He⁺ in a spherical cavity with a harmonic potential and a Robin wall: Temple and Lehmann bounds

In atomic units, H = −½∇² − 2/r + 0.03125r² acts in the 3D continuum region r < 3, with ∂ψ/∂r = −0.25ψ at r = 3. Enclose E, the lowest level with ℓ = 0. Levels are counted within that sector.

Bounds, including intermediate ones, are rounded outwards (lower ones down, upper ones up). Gaps and percentages come from the printed numbers.

If E < ρ ≤ E₂, the second level, then (H − E)(H − ρ) ≥ 0. That gives Temple's E ≥ ⟨H⟩ − variance/(ρ − ⟨H⟩) whenever ⟨H⟩ < ρ. A polynomial with one node whose local energy Hψ/ψ is proved to exceed −0.44 shows that E₂ does too. Rounding down, take ρ = −0.5.

Put r = 3x and write the radial function as f(x). On 0 < x < 1,
  Hf = [−16x f″ − 32f′ − (192 − 81x³)f]/(288x).
The measure is x² dx, and f needs f′(1) = −(3/4)f(1). The first four basis functions are
  f₁ = 7 − 3x,  Hf₁ = −(13/3)/x + 2 + (63/32)x² − (27/32)x³
  f₂ = 11x − 7x²,  Hf₂ = −(11/9)/x − 5 + (14/3)x + (99/32)x³ − (63/32)x⁴
  f₃ = 15x² − 11x³,  Hf₃ = −5 − (8/3)x + (22/3)x² + (135/32)x⁴ − (99/32)x⁵
  f₄ = 19x³ − 15x⁴,  Hf₄ = −(38/3)x + 4x² + 10x³ + (171/32)x⁵ − (135/32)x⁶
i, j | ⟨fᵢ, fⱼ⟩ | ⟨fᵢ, Hfⱼ⟩ | ⟨Hfᵢ, Hfⱼ⟩
1, 1 | 229/30 | −21899/3360 | 1819487/184320
1, 2 | 127/20 | −367117/80640 | 723839/122880
2, 2 | 83/15 | −398149/120960 | 3463705/912384
1, 3 | 113/21 | −6571/1920 | 3844219/967680
2, 3 | 271/56 | −28691/11520 | ≈2.79896567
3, 3 | 1093/252 | −411/224 | ≈2.29725838
1, 4 | 781/168 | −24253/8960 | 18568133/6082560
2, 4 | 359/84 | −216949/110880 | 24842713/10782720
3, 4 | 281/72 | −122099/88704 | 104871721/50319360
4, 4 | 353/99 | −546583/576576 | 13878739/6589440

Alone, f₁ has ⟨H⟩ = −21899/25648 ≈ −0.854 and variance 0.5642. Subtracting 0.5642/0.354 ≈ 1.59 gives E ≥ −2.45.
The 2×2 secular equation ε² + 1.76070ε + 0.379789 ≈ 0 has roots −1.5090 and −0.25167 (rounded up), so E ≤ −1.5090. Lehmann's vector, which maximizes the Temple bound, is near
  f = 2f₁ − f₂ = 14 − 17x + 7x²,
  Hf = −(67/9)/x + 9 − (14/3)x + (63/16)x² − (153/32)x³ + (63/32)x⁴,
with ⟨H⟩ ≈ −1.045 and variance 0.7557. Subtracting 0.7557/0.545 ≈ 1.39 gives E ≥ −2.44.
The 3×3 secular equation ε³ + 0.871856ε² − 2.35163ε − 1.03786 ≈ 0 has roots −1.8424, −0.40846 and 1.3791 (rounded up), so E ≤ −1.8424. Lehmann's vector is near
  f = f₁ + f₂ − f₃ = 7 + 8x − 22x² + 11x³,
  Hf = −(50/9)/x + 2 + (22/3)x − (515/96)x² + (9/4)x³ − (99/16)x⁴ + (99/32)x⁵,
with ⟨H⟩ ≈ −0.914 and variance 0.6194. Subtracting 0.6194/0.414 ≈ 1.50 gives E ≥ −2.42.
The 4×4 secular equation ε⁴ − 3.44036ε³ − 7.40543ε² + 8.64115ε + 4.77755 ≈ 0 has roots −1.9583, −0.43002, 1.2351 and 4.5937 (rounded up), so E ≤ −1.9583. Lehmann's vector is near
  f = 6f₁ − 14f₂ + 16f₃ − 7f₄ = 42 − 172x + 338x² − 309x³ + 105x⁴,
  Hf = −(80/9)/x + 2 − (58/3)x + (4855/48)x² − (947/8)x³ + (1521/16)x⁴ − (2781/32)x⁵ + (945/32)x⁶,
with ⟨H⟩ ≈ −1.2910 and variance 0.7708. Subtracting 0.7708/0.791 ≈ 0.9745 gives E ≥ −2.266.

More polynomials close the gap, which is given relative to Δ = E₂ − E ≈ 1.55:
functions | Ritz upper | Temple with Ritz's vector | Lehmann lower | gap/Δ | seconds
1 | −0.8 | −2.5 | −2.5 | 1.1 | 0.001
2 | −1.50 | −3.23 | −2.42 | 0.59 | 0.003
3 | −1.84 | −3.00 | −2.41 | 0.37 | 0.004
4 | −1.95 | −2.33 | −2.25 | 0.19 | 0.004
6 | −1.9794 | −1.9852 | −1.9828 | 0.0022 | 0.007
8 | −1.9795462 | −1.9795659 | −1.9795552 | 5.8e-6 | 0.01
11 | −1.97954643452 | −1.97954643521 | −1.97954643478 | 1.7e-10 | 0.02

At ρ = −0.5, raising the lower bound from −2.25 to −1.97954643478 closes 90% of the 4-function gap.

The sector's lowest level of H + gr² is concave in g, with slope ⟨r²⟩. Local-energy bounds put it above −1.9788032 at g = 0.001, above −1.9802908 at g = −0.001 and below −1.9795464 at g = 0. The two chords give 0.7432 ≤ ⟨r²⟩ ≤ 0.7444.